Cutting planes from counting electrons and coupling spins: 6 electrons in 6 orbitals of CoN at 2.40 Å

CoN, with its nuclei 2.40 Å apart along z. We keep 6 electrons in 6 localized ROHF/def2-SVP orbitals of the quintet, and freeze the other 28. Filled in the mean field: 1 = σ(Co–N). Half filled: 2 = px(N), 3 = py(N), 4 = dx²−y²(Co), 5 = dz²(Co). Empty: 6 = σ*(Co–N).

H = Σ h_pq E_pq + ½ Σ (pq|rs)(E_pq E_rs − δ_qr E_ps), where E_pq = a_p†a_q + b_p†b_q, and a and b annihilate up and down electrons. Our bounds are for this finite model, defined by these rounded integrals, with h_pq = h_qp, (pq|rs) = (qp|rs) = (rs|pq) and all others zero. All energies are in millihartree.
h11 = −2466, h22 = −2401, h33 = −2401, h44 = −2259, h55 = −2263, h66 = −1708, h15 = −71, h16 = 318, h56 = −98
(11|11) = 546, (11|22) = 518, (11|33) = 518, (11|44) = 282, (11|55) = 291, (11|66) = 314, (22|22) = 669, (22|33) = 602, (22|44) = 214, (22|55) = 219, (22|66) = 289, (33|33) = 669, (33|44) = 214, (33|55) = 219, (33|66) = 289, (44|44) = 928, (44|55) = 834, (44|66) = 348, (55|55) = 897, (55|66) = 348, (66|66) = 282
(12|12) = 35, (13|13) = 35, (14|14) = 1, (15|15) = 4, (16|16) = 85, (23|23) = 33, (26|26) = 9, (36|36) = 9, (45|45) = 40, (46|46) = 7, (56|56) = 16
(11|15) = 7, (11|16) = −131, (11|56) = 12, (22|15) = −1, (22|16) = −155, (22|56) = 8, (33|15) = −1, (33|16) = −155, (33|56) = 8, (44|15) = 30, (44|16) = 57, (44|56) = 65, (55|15) = 36, (55|16) = 55, (55|56) = 76, (66|15) = 6, (66|16) = −21, (66|56) = 13
(12|25) = −2, (12|26) = −15, (13|35) = −2, (13|36) = −15, (14|45) = 1, (14|46) = 3, (15|16) = 3, (15|56) = 7, (16|56) = 1, (25|26) = 1, (35|36) = 1, (45|46) = 3

How far can a lower bound on the energy E of the lowest quintet be raised by linear inequalities that can be derived by hand, with no new matrix conditions? The variational 2-RDM (two-electron reduced density matrix) lower bound, or bootstrap, is a semidefinite program. Its unknowns are the one- and two-body moments (expectation values), and it minimizes ⟨H⟩ under conditions that the true state meets. The moments that it finds, the minimizer, need not be those of any state. They can be taken real, and averaged over spin rotations and the changes of orbitals' signs that leave H unchanged. For an open shell, averaging over rotations makes the program smaller but the bound weaker. We start with the sum rules ⟨N⟩ = 6, ⟨E_pq N⟩ = 6⟨E_pq⟩ and ⟨S²⟩ = 6, and with ⟨O†O⟩ ≥ 0 for every O that removes two electrons (the P condition), adds two (Q) or moves one (G). At each step we try several further conditions, and keep the cheapest that gains at least two thirds as much as the best.

For orbital 1, say, n1 = E11, m1 = 2 − n1, q1 = n1 − 1, S1 is its spin, and z1, s1 and d1 project on zero, single and double occupation. A configuration lists the number of electrons in each orbital. The upper bound comes from a trial state, here the lowest quintet eigenvector, at −8358.702. Its main configurations, with their weights rounded down, are 211110 91.2%, 111111 6.0%, 011112 2.7%. Numbers are computed in floating point unless they are called proved. Proved bounds are rounded outwards. Unproved energies and gains can be off by 1 in their last digit, as we round them so that they add up. Working uses the printed numbers, an expectation value given without working uses the unrounded moments, and a 0 may be a small number rounded.

Step 1. P, Q and G give −8368.992, which leaves a gap of 10.290. We show a few of the moments, rounded, in units of 10⁻⁴. We mostly pick ones that differ a lot from the trial state's, or that a test below depends on.
moment | meaning | trial state | minimizer
d6 | σ*(Co–N) doubly occupied | 274 | 641
n6 | electrons in σ*(Co–N) | 1149 | 2401
z1 | σ(Co–N) empty | 273 | 574
m1n6 | holes in σ(Co–N) times electrons in σ*(Co–N) | 1693 | 3256
m1q4 | holes in σ(Co–N) times excess electrons in dx²−y²(Co) | 0 | −520
S4·S6 | spin correlation of dx²−y²(Co) and σ*(Co–N) | 118 | 442
E61 | an electron from σ(Co–N) to σ*(Co–N) | 1229 | 1473
Against the trial state, the minimizer changes the terms of H that move no electrons by +19.04. Among the others, it saves most on moving an electron from σ(Co–N) to σ*(Co–N) (−14.81), then a pair from σ(Co–N) to σ*(Co–N) (−10.05).

To find the numbered tests, we scan thousands of simple inequalities at the minimizer, and pick a few that it breaks, favouring short ones with a large estimated gain. For contrast, we sometimes add one that it meets.

(1) An odd number of electrons in σ(Co–N) and σ*(Co–N) leaves a net spin. With Y = m1 + 2 q4 + 2 q5 − n6 + 1 and T = S1 + S6, Y + 2Tz is odd, so its square is at least 1, and averaging over rotations gives 3Y² + 4T² ≥ 3.
⟨Y²⟩ = ⟨9 + 3 m1 + 4 q4 + 4 q5 − n6 + 2 z1 − 4 s4 − 4 s5 + 2 d6 + 4 m1q4 + 4 m1q5 − 2 m1n6 + 8 q4q5 − 4 q4n6 − 4 q5n6⟩ = 90000 + 3(1801) + 4(−346) + 4(−358) − 2401 + 2(574) − 4(9654) − 4(9609) + 2(641) + 4(−520) + 4(−187) − 2(3256) + 8(−234) − 4(−620) − 4(−172) = 7520
⟨T²⟩ = ⟨¾ s1 + ¾ s6 + 2 S1·S6⟩ = ¾(652) + ¾(1119) + 2(−170) ≈ 988
⟨3Y² + 4T² − 3⟩ = 3(7520) + 4(988) − 30000 = −3488, which is impossible. The trial state gives 3988. Mixing in 3488/7476 ≈ 47% of the trial state would repair it, so alone it can close at most that much of the gap.

(2) The spin of dx²−y²(Co) can couple to σ*(Co–N) only while that holds one electron, and S4·S6 is −¾ in a singlet and ¼ in a triplet. So S4·S6 ≤ ¼ s6.
⟨¼ s6 − S4·S6⟩ = ¼(1119) − 442 ≈ −162, which is impossible. The trial state gives 32. So alone it can close at most 162/194 ≈ 84% of the gap.

(3) X = n6 − m1, the electrons in σ(Co–N) and σ*(Co–N) less 2, takes integer values, so X² ≥ X.
⟨X⟩ = ⟨n6 − m1⟩ = 2401 − 1801 = 600
⟨X²⟩ = ⟨m1 + n6 + 2 z1 + 2 d6 − 2 m1n6⟩ = 1801 + 2401 + 2(574) + 2(641) − 2(3256) = 120
⟨½X(X − 1)⟩ = ½(120) − ½(600) = −240, which is impossible. The trial state gives 2.7.

A condition's cost is its number of Lagrange multipliers: one for an equation or inequality, and r(r + 1)/2 for each spin block with r rows, which makes 2034 for P, Q and G. Its gain is the rise in the bound when we add it and solve again.
condition | cost | gain
(1) alone | 1 | 0.124
(2) alone | 1 | 0.194
(3) alone | 1 | 0.953
(3) for every choice of orbitals | 15 | 0.953
(2) for every choice of orbitals | 30 | 0.456
We keep (3) alone, and the gap falls to 9.337.

Step 2.
moment | meaning | trial state | minimizer
d6 | σ*(Co–N) doubly occupied | 274 | 725
n6 | electrons in σ*(Co–N) | 1149 | 2006
S1·S2 | spin correlation of σ(Co–N) and px(N) | 95 | 250
S4·S6 | spin correlation of dx²−y²(Co) and σ*(Co–N) | 118 | 353
E61² | a pair from σ(Co–N) to σ*(Co–N) | −3149 | −4370

(4) W = S1·S6 − 3 S4·S6 vanishes unless σ*(Co–N) has an unpaired electron. If only orbital 1 has one too, W ≥ −¾, and if only 4 has, W ≥ −¾. If both have, W is −½ in the quartet and ½ ± ½√13 in the doublets. So, rounding down, W ≥ −(11/8) s6.
⟨(11/8) s6 + S1·S6 − 3 S4·S6⟩ = (11/8)(555) + (−55) − 3(353) ≈ −351, which is impossible. The trial state gives 501. So alone it can close at most 351/852 ≈ 41% of the gap.

(5) While dx²−y²(Co) holds one electron, the other orbitals have spin 3/2 or 5/2, to make 2 in all. Then S4·S = ½(S² + S4² − (S − S4)²) is 3/2 or −1. So S4·S ≤ (3/2) s4.
⟨S4·S⟩ = ⟨¾ s4 + S1·S4 + S2·S4 + S3·S4 + S4·S5 + S4·S6⟩ = ¾(9811) + 209 + 2452 + 2452 + 2407 + 353 ≈ 15231
⟨(3/2) s4 − S4·S⟩ = (3/2)(9811) − 15231 = −514.5, which is impossible. The trial state gives 93. So alone it can close at most 514.5/607.5 ≈ 85% of the gap.

(6) The spin of px(N) can couple to σ(Co–N) only while that holds one electron. So S1·S2 ≤ ¼ s1.
⟨¼ s1 − S1·S2⟩ = ¼(695) − 250 ≈ −76, which is impossible. The trial state gives 56. So alone it can close at most 76/132 ≈ 58% of the gap.

A triangle inequality says that the probabilities of an occupation pattern on three spin orbitals and of its opposite have a nonnegative sum.
condition | cost | gain
(4) alone | 1 | 0.098
(5) alone | 1 | 0.105
(6) alone | 1 | 0.051
(2) alone | 1 | 0.351
(4), (5) and (6) | 3 | 0.226
(5) for every choice of orbitals | 6 | 0.112
(6) for every choice of orbitals | 30 | 0.481
(2) for every choice of orbitals | 30 | 0.481
(4) for every choice of orbitals | 120 | 0.098
all triangle inequalities | 440 | 0.340
The last addition has raised the gain of (2) from 0.194 to 0.351. We keep (2) alone, and the gap falls to 8.986.

Step 3.
moment | meaning | trial state | minimizer
n6 | electrons in σ*(Co–N) | 1149 | 1980
m1q4 | holes in σ(Co–N) times excess electrons in dx²−y²(Co) | 0 | −723
q4n6 | excess electrons in dx²−y²(Co) times electrons in σ*(Co–N) | 0 | −793
S1·S3 | spin correlation of σ(Co–N) and py(N) | 95 | 243
E61² | a pair from σ(Co–N) to σ*(Co–N) | −3149 | −4313

(7) X = m1 + 2 q4 − q3 takes integer values, so X² ≥ X.
⟨X⟩ = ⟨m1 + 2 q4 − q3⟩ = 1769 + 2(−230) − 46 = 1263
⟨X²⟩ = ⟨5 + m1 + 2 z1 − s3 − 4 s4 − 2 m1q3 + 4 m1q4 − 4 q3q4⟩ = 50000 + 1769 + 2(535) − 9954 − 4(9769) − 2(230) + 4(−723) − 4(−54) = 673
⟨½X(X − 1)⟩ = ½(673) − ½(1263) = −295, which is impossible. The trial state gives 273. So alone it can close at most 295/568 ≈ 52% of the gap.

(8) An orbital that is empty or doubly occupied acts as a spin ½ (Anderson's pseudospin), which adding a pair flips. W = ¼[(n1 − 1)(n4 − 1) − (E14² + E41²)] is a product of the pseudospins of σ(Co–N) and dx²−y²(Co). It is ¼ or −¾ if neither is singly occupied, and otherwise 0. So W ≤ ¼(1 − s4).
⟨¼(1 − s4) − W⟩ = ⟨¼ − ¼ q4 − ¼ s4 + ¼ m1q4 + ½ E41²⟩ = 2500 − ¼(−230) − ¼(9769) + ¼(−723) + ½(−5) = −68, which is impossible. The trial state gives 0.

(9) The spin of py(N) can couple to σ(Co–N) only while that holds one electron. So S1·S3 ≤ ¼ s1.
⟨¼ s1 − S1·S3⟩ = ¼(698) − 243 = −68.5, which is impossible. The trial state gives 56. So alone it can close at most 68.5/124.5 ≈ 55% of the gap.

condition | cost | gain
(7) alone | 1 | 0.050
(8) alone | 1 | 0.058
(9) alone | 1 | 0.042
(7), (8) and (9) | 3 | 0.128
(8) for every choice of orbitals | 30 | 0.156
(9) for every choice of orbitals | 30 | 0.130
(6) for every choice of orbitals | 30 | 0.130
(7) for every choice of orbitals | 60 | 0.059
all triangle inequalities | 440 | 0.457
We keep all triangle inequalities, and the gap falls to 8.529.

Step 4.
moment | meaning | trial state | minimizer
m1 | holes in σ(Co–N) | 1149 | 1780
n6 | electrons in σ*(Co–N) | 1149 | 2071
q4 | excess electrons in dx²−y²(Co) | 0 | −264
q4q5 | excess electrons in dx²−y²(Co) times excess electrons in dz²(Co) | 0 | −148
E61 | an electron from σ(Co–N) to σ*(Co–N) | 1229 | 1458
Against the trial state, the minimizer changes the terms of H that move no electrons by +15.88. Among the others, it saves most on moving an electron from σ(Co–N) to σ*(Co–N) (−10.79), then a pair from σ(Co–N) to σ*(Co–N) (−9.25).

(10) X = −q4 − q5, or 2 less the electrons in dx²−y²(Co) and dz²(Co), takes integer values, so X² ≥ X.
⟨X⟩ = ⟨−q4 − q5⟩ = −(−264) − (−234) = 498
⟨X²⟩ = ⟨2 − s4 − s5 + 2 q4q5⟩ = 20000 − 9736 − 9722 + 2(−148) = 246
⟨½X(X − 1)⟩ = ½(246) − ½(498) = −126, which is impossible. The trial state gives 2.7.

condition | cost | gain
(10) alone | 1 | 0.496
(10) for every choice of orbitals | 15 | 0.496
(8) for every choice of orbitals | 30 | 0.019
(9) for every choice of orbitals | 30 | 0.170
We keep (10) alone, and the gap falls to 8.033.

Step 5.
moment | meaning | trial state | minimizer
n6 | electrons in σ*(Co–N) | 1149 | 1858
z1 | σ(Co–N) empty | 273 | 500
S1·S4 | spin correlation of σ(Co–N) and dx²−y²(Co) | 122 | 266
S5·S6 | spin correlation of dz²(Co) and σ*(Co–N) | 135 | −166
E61 | an electron from σ(Co–N) to σ*(Co–N) | 1229 | 1353

(11) Let T = S1 + S5 + S6, the spin of σ(Co–N), dz²(Co) and σ*(Co–N), and X = s5 − s1 − s6. If just 5 is singly occupied, X = 1 and a spin is left over, so T² ≥ ¾. Otherwise X ≤ 0. So T² ≥ ¾X.
⟨T² − ¾X⟩ = ⟨(3/2) s1 + (3/2) s6 + 2 S1·S5 + 2 S1·S6 + 2 S5·S6⟩ = (3/2)(719) + (3/2)(579) + 2(−46) + 2(−82) + 2(−166) = 1359, so it holds. The trial state gives 2333.

(12) The spin of dx²−y²(Co) can couple to σ(Co–N) only while that holds one electron. So S1·S4 ≤ ¼ s1.
⟨¼ s1 − S1·S4⟩ = ¼(719) − 266 ≈ −86, which is impossible. The trial state gives 28.7. So alone it can close at most 86/114.7 ≈ 75% of the gap.

condition | cost | gain
(12) alone | 1 | 0.029
(12) for every choice of orbitals | 30 | 0.229
(9) for every choice of orbitals | 30 | 0.229
(8) for every choice of orbitals | 30 | 0.040
(11) for every choice of orbitals | 60 | 0.000
We keep (12) for every choice of orbitals, and the gap falls to 7.804.

Erdahl's T1 condition is ⟨O†O + OO†⟩ ≥ 0 for any sum O of products of three annihilators. The three-body terms cancel. T2 is like T1, but for products of a creator followed by two annihilators. T2′ extends T2 by letting each of its two squares add its own single annihilators, on any of the same orbitals, to O.
These five additions cost 473, and close 24% of the gap. Leaving out each addition in turn would lose 0.204, 0.000, 1.046, 0.555 and 0.229. So (2) could now be dropped. For comparison, P, Q and G would leave 4.818 with all of T1 at a cost of 2695, or 0.640 with all of T2′ at a cost of 30201. On top of all of T2′, our inequalities would still gain 0.273, so it doesn't imply them all.

For the member of the multiplet with Sz = S, which S₊ annihilates, instead of the average over rotations, P, Q and G alone would cost 5772 and leave an energy gap of 0.000.

For the conditions that we kept, the Lagrange multipliers write H as a constant plus terms with nonnegative expectation values (a sum-of-squares certificate, too long to print). Rounding them and the trial state, checking in exact arithmetic and rounding the result outwards proves −8366.507 ≤ E ≤ −8358.702.
Evaluating the certificate in the trial state shows where the remaining gap is, rounded so as to add up: 0.269 in P, 1.200 in Q, 5.961 in G, 0.011 in (3), 0.031 in (2), 0.005 in all triangle inequalities, 0.027 in (10) and 0.300 in (12) for every choice of orbitals.